A random-field ferromagnet on the kagome lattice, repeating every 12 sites

The infinite kagome lattice consists of the integer points (x, y) with x and y not both even, with metric R² = x² + xy + y². Spins σ = ±1 have H = −Σ J σσ′ − Σ η σ, with bonds on the pairs at R² = 1. The couplings have periods (4,0) and (0,4). A cell's sites are a (1,0), b (3,0), c (0,1), d (1,1), e (2,1), f (3,1), g (1,2), h (3,2), i (0,3), j (1,3), k (2,3), l (3,3). Two letters name a bond, which may cross into the next cell. Unless listed, J = 1 and η = 0.

Sample 1: η = −1 on f; η = 1 on d; η = −2 on c; η = 3 on j.
Sample 2: η = −1 on a, f; η = 1 on b; η = −2 on h; η = 2 on c, k; η = −3 on e; η = −4 on d; η = 4 on g.
Sample 3: η = −1 on e; η = −2 on h; η = −3 on b, f, i; η = 3 on c, l; η = 4 on g.
Sample 4: η = 1 on f; η = −2 on g; η = −3 on c; η = 3 on d, h, l; η = −4 on k; η = 4 on e, j.

Bound each sample's ground-state energy per cell, E₀, over all configurations of the infinite lattice.

Per cell, E = −S + 2W, where S is the sum of the strengths |J| and |η|, and W is that sum over the broken (positive) terms. A path of bonds between opposite fields, written [a…b], must break a bond or an end's field. If such paths are weighted so that those through each term add to at most its strength, their total weight is at most W. Those tried here repeat no letter and have at most 6 terms.

Sample 1 has S = 31. Its shortest candidate has 3 terms ([cd]), and the best weights give W ≥ 1. Breaking cd in every cell would pay for it, but gives [cad] no break. Allowing up to 4, 5 terms (5, 18 candidates) gives 2, 3.
The certificate puts weight 1 on [cd], [caj], [fbij]. So E₀ ≥ −31 + 2·3 = −25.
Setting σ = +1 on the whole cell breaks c, f (a single letter is a field), so W = 3 and E₀ = −25. The shortest paths proved 33% of W. A ground state can break terms with spare strength only at zero density, and here these are ad, ak, be, bl, cf, ch, de, dg, ef, eg, fh, gi, gj, hk, hl, il, jk, kl, j.

Sample 2 has S = 44. Its shortest candidates have 3 terms ([ac], [ak], [be], [bf], [cd], [cf], [ch], [dg], [eg], [hk]), and the best weights give W ≥ 7. Breaking dg, eg, hk, a, b, c in every cell would pay for these, but gives [dak] no break. Allowing up to 4, 5 terms (30, 80 candidates) gives 8, 9.
The certificate puts weight 1 on [ak], [be], [cd], [ch], [dg], [eg], [hk], [dajg], [fbig]. So E₀ ≥ −44 + 2·9 = −26.
Setting σ = −1 on the whole cell breaks b, c, g, k, so W = 9 and E₀ = −26. The shortest paths proved 78% of W. Strength is spare on ac, bl, cf, de, ef, fh, hl, ij, il, jk, kl, d, e.

Sample 3 has S = 46. Its shortest candidates have 3 terms ([bl], [cf], [ch], [eg], [gi], [hl], [il]), and the best weights give W ≥ 7. Breaking bl, cf, ch, eg, gi, hl, il in every cell would pay for these, but gives [cde] no break. Allowing up to 4, 5 terms (23, 62 candidates) gives 9, 10.
The certificate puts weight 1 on [bl], [cf], [eg], [gi], [hl], [il], [chf], [gji], [bedg], [cakh]. So E₀ ≥ −46 + 2·10 = −26.
Setting σ = −1 on the whole cell breaks c, g, l, so W = 10 and E₀ = −26. The shortest paths proved 70% of W. Strength is spare on ad, aj, bf, bi, cd, ef, jk, kl, b, f.

Sample 4 has S = 51. Its shortest candidates have 3 terms ([cd], [cf], [ch], [dg], [eg], [gj], [hk], [jk], [kl]), and the best weights give W ≥ 8. Breaking cd, cf, ch, hk, jk, kl, g in every cell would pay for these, but gives [cad] no break. Allowing up to 4 terms (26 candidates) gives 9.
The certificate puts weight 1 on [cd], [ch], [cf], [dg], [gj], [hk], [jk], [kl], [jak]. So E₀ ≥ −51 + 2·9 = −33.
Setting σ = +1 on the whole cell breaks c, g, k, so W = 9 and E₀ = −33. The shortest paths proved 89% of W. Strength is spare on ac, ad, be, bf, bi, bl, de, ef, eg, fh, gi, hl, ij, il, d, e, h, j, l.

All this took 0.2 s.